Casimir bounds for spins 3/2 on a centred wheel with 5 spokes

All 6 sites have spin s = 3/2. H = Σ J Sᵢ·Sⱼ over 10 bonds:
J = 2 on 1–6, 2–6, 3–6, 4–6, 5–6
J = 1 on 1–2, 1–5, 2–3, 3–4, 4–5
Bound E₀, the lowest of its 4096 energies, by splitting H into solvable pieces.

Bounds are rounded outwards (lower ones down, upper ones up). Gaps, the slack and its shares come from the printed numbers.

If H is a sum of pieces, E₀ is at least the sum of their lowest eigenvalues. S(A) sums the spins on the sites A, so S(A)² = Σ s(s+1) + 2Σ Sᵢ·Sⱼ. Two such spins of sizes a and b, coupled to c (written a ⊗ b → c), have S(A)·S(B) = [c(c+1) − a(a+1) − b(b+1)]/2. Images are under the 10 symmetries generated by (2 5)(3 4) and (1 2 3 4 5).

Minimizing each bond, E₀ ≥ −5×(3/2)×(3/2 + 1) − 5×2×(3/2)×(3/2 + 1) = −56.25. That would need S₆·S(1…5) = −5×3.75 = −18.75, below its minimum −12.75.

A star is a site with some of its neighbours. A linear program shares the couplings among stars:
  1.5 S₆·S(1…5) ≥ −1.5×(3/2)×(15/2 + 1) = −19.125
  0.5 S₁·S(2,5,6) ≥ −0.5×(3/2)×(9/2 + 1) = −4.125; likewise S₂·S(1,3,6), S₃·S(2,4,6), S₄·S(3,5,6) and S₅·S(1,4,6)
Pairs in several pieces get their full J: 2×0.5 = 1 on 1–2; 1.5 + 0.5 = 2 on 1–6 (and pairs equivalent by symmetry). So E₀ ≥ −19.125 − 5×4.125 = −39.75. No weights do better: ⟨Sᵢ·Sⱼ⟩ = −2.85 on 1–2, 1–5, 2–3, 3–4, 4–5; −2.55 on 1–6, 2–6, 3–6, 4–6, 5–6 obeys all such inequalities at this energy. But it makes S(1,2,6)² = 11.25 + 2×(−2.85 − 2×2.55) = −4.65, below its minimum 0.75.

Adding triangles:
  0.5 S(1,2,6)² ≥ 0.5×(1/2)×(3/2) = 0.375; likewise S(1,5,6)², S(2,3,6)², S(3,4,6)² and S(4,5,6)²
Pairs in several pieces get their full J: 2×1 = 2 on 1–6 (and pairs equivalent by symmetry). Subtract the squares' s(s+1) terms, 7.5×3.75 = 28.125. So E₀ ≥ 5×0.375 − 28.125 = −26.25. Bicliques such as S(1,3)·S(2,6) gain nothing.

S(A)², S(B)² and S(A)·S(B) commute, so mixed pieces are solvable too, bonded or not:
  2 S₆·S(1…5) + (4/11) S(1…5)² is least at 3/2 ⊗ 7/2 → 2: 2×(−27/4) + (4/11)×(63/4) = −171/22
  −(4/11) S₁·S(3,4) + (3/22) S(3,4)² is least at 3/2 ⊗ 2 → 7/2: −(4/11)×3 + (3/22)×6 = −3/11 [5 images]
Pairs in several pieces get their full J: 8/11 + 3/11 = 1 on 1–2; 8/11 − 2×4/11 = 0 on 1–3 (and pairs equivalent by symmetry). Subtract the squares' s(s+1) terms, (35/11)×(15/4) = 525/44. So E₀ ≥ −171/22 − 5×3/11 − 525/44 = −927/44.

Any state's mean energy bounds E₀ from above. A collinear state with 2, 3, 5 down frustrates 1–6, 2–3, 4–6 and gives −3×4.5 − 4×2.25 + 2.25 + 2×4.5 = −11.25. In a coupled state Sᵢ acts as gᵢS(A) (projection theorem), with g = 1 at first. Joining A to B adds the energy K times the product S(A)·S(B), where K = Σ J gᵢgⱼ over the bonds between them:
  Align S(1,4) to 3: g = 1/2.
  Align S(3,5) to 3: g = 1/2.
  S(1,4) with S(3,5), 3 ⊗ 3 → 3: product (12 − 12 − 12)/2 = −6, K = 3×1×(1/2)×(1/2) = 0.75, energy −4.5; g scales by 1/2 and 1/2.
  S(1,3,4,5) with S₂, 3 ⊗ 3/2 → 9/2: product (24.75 − 12 − 3.75)/2 = 4.5, K = 2×1×(1/4) = 0.5, energy 2.25; g scales by (12 + 4.5)/24.75 = 2/3 and 1/3.
  S(1…5) with S₆, 9/2 ⊗ 3/2 → 3: product (12 − 24.75 − 3.75)/2 = −8.25, K = 4×2×(1/6) + 2×(1/3) = 2, energy −16.5.
So E₀ ≤ −4.5 + 2.25 − 16.5 = −18.75, with S = 3.

method | certified E₀ | relative gap to −19.920
10 bonds | ≥ −56.250 | 182%
+ 46 stars | ≥ −39.750 | 99.5%
+ 5 triangles | ≥ −26.250 | 32%
+ 5 bicliques | ≥ −26.250 | 32%
6 pieces as above | ≥ −21.069 | 5.8%
SDP, ⟨O†O⟩ ≥ 0 for O linear in the spins (3 moments, <0.1 s) | ≥ −25.534 | 28%
SDP, O quadratic (21 moments, <0.1 s) | ≥ −20.715 | 4.0%
collinear | ≤ −11.250 | 44%
coupled | ≤ −18.750 | 5.9%
diagonalization (blocks ≤ 120, <0.1 s) | −19.921 to −19.920 | 0

Uncertified ⟨Sᵢ·Sⱼ⟩, averaged over images, in one of the degenerate ground states (coupled state in brackets): −1.28 (−0.45) on 1–2, −1.35 (−1.65) on 1–6. The last split's slack, −19.92 + 21.069 = 1.149, divides among its pieces by how far their means in that state (from unrounded correlations) exceed their minima:
piece | mean | minimum | share with images
−(4/11) S₁·S(3,4) + (3/22) S(3,4)² | −0.043 | −3/11 | 100%
2 S₆·S(1…5) + (4/11) S(1…5)² | −171/22 | −171/22 | 0%

Diagonalization finds S = 2 for the ground state, not the coupled state's 3. It puts other total spins, led by 1, above −19.659, so at least 0.261 higher.